Extinction rate of a population with threshold infection, drift and death by crowding

Each site of an infinite chain is empty (0) or holds a particle (1). Strings of adjacent sites change as follows:
1 → 0 at rate 1
100 → 110, 001 → 011 and 101 → 111 at rate 0.5 each
01 → 10 at rate 0.5
111 → 101 at rate 1
Bound the gap α above the empty state: the supremum of the rates at which the mean particle number decays exponentially from every finite start.

Bounds are rounded outwards (lower ones down, upper ones up). The percentage width comes from the printed bounds.

Let [w] count the occurrences of a pattern w, with * for any site, and let a prime denote the expected rate of change. Empty sites can be eliminated, as in [10] = [1] − [11]. Then
[1]′ = −[11] − 0.5[1*1] − 0.5[111]
[11]′ = [1] − 3.5[11] + 0.5[1*1] − 2[111]
[1*1]′ = 1.5[11] − 3[1*1] − [111] + 1.5[1**1] − 1.5[1*11] − 0.5[11*1] − [1111]
[111]′ = [11] + 0.5[1*1] − 6[111] + 0.5[11*1] − 2[1111]

Lower bounds. These equations need not close. It is enough to find a combination F, at least a multiple of the particle number, with F′ ≤ −γF in every finite configuration; then α ≥ γ.
- F = [1] has F′ = −[11] − 0.5[1*1] − 0.5[111]. On the configurations 1, 11, 101, 111, 1001, 1011, 1101, 1111, −F′/F is 0, 0.50, 0.25, 1.00, 0, 0.50, 0.50, 1.25. In general −F′ = [11] + 0.5[101] + [111] ≥ 0, which does not show decay.
- F = 3[1] − [11] = 2[1] + [01] has F′ = −[1] + 0.5[11] − 2[1*1] + 0.5[111]. On the configurations 1, 11, 101, 111, 1001, 1011, 1101, 1111, −F′/F is 0.33, 0.30, 0.67, 0.50, 0.33, 0.56, 0.56, 0.61. In general −F′ − 0.3F = 0.1[010] + 2[101] + 1.4[111] ≥ 0, so α ≥ 0.3.
- F = 30[1] − 12[11] − 7[1*1] + 4[111] = 15[1] + 8[01] + 7[001] + 3[011] has F′ = −12[1] + 5.5[11] + 2[1*1] − 8[111] − 10.5[1**1] + 10.5[1*11] + 5.5[11*1] − [1111]. On the configurations 1, 11, 101, 111, 1001, 1011, 1101, 1111, −F′/F is 0.40, 0.39, 0.42, 0.49, 0.58, 0.40, 0.47, 0.50. In general −F′ − 0.38F = 0.13[1] + 1.13[101] + 2.17[111] + 0.47[0100] + 4.5[0111] + 10.5[1001] + 4.53[1101] ≥ 0, so α ≥ 0.38.

Upper bounds. Ending the process once its particles span more than 3 sites only speeds the decay. The shapes 1, 11, 101, 111 then have the generator G = [[−2,1,0,0], [2,−3.5,0.5,1], [2,0.5,−4.5,0.5], [0,2,2,−5.5]]. The vector f = (20, 24, 16, 17) has −Gf = (16, 19, 11.5, 13.5) ≤ 0.800f, so α ≤ 0.800. Widths 2, 4, 6, 9, 12 with f optimized give 1.15, 0.629, 0.499, 0.447, 0.4346 (the last in 4 s).

An F with F′ ≥ −γF likewise gives α ≤ γ. Linear programs over the patterns up to each length, verified in integers, give:
length | α ≥ | α ≤ | seconds
1 | none | 2.00 | 0.2
2 | 0.313 | 1.00 | 0.2
3 | 0.399 | 0.635 | 0.2
4 | 0.424 | 0.530 | 0.3
5 | 0.4291 | 0.484 | 0.3
6 | 0.4304 | 0.462 | 0.7
8 | 0.4310 | 0.442 | 11

So 0.4310 ≤ α ≤ 0.4346, a width of 0.83% of the upper bound. Of the lengths tried, 2 is the first to prove exponential extinction.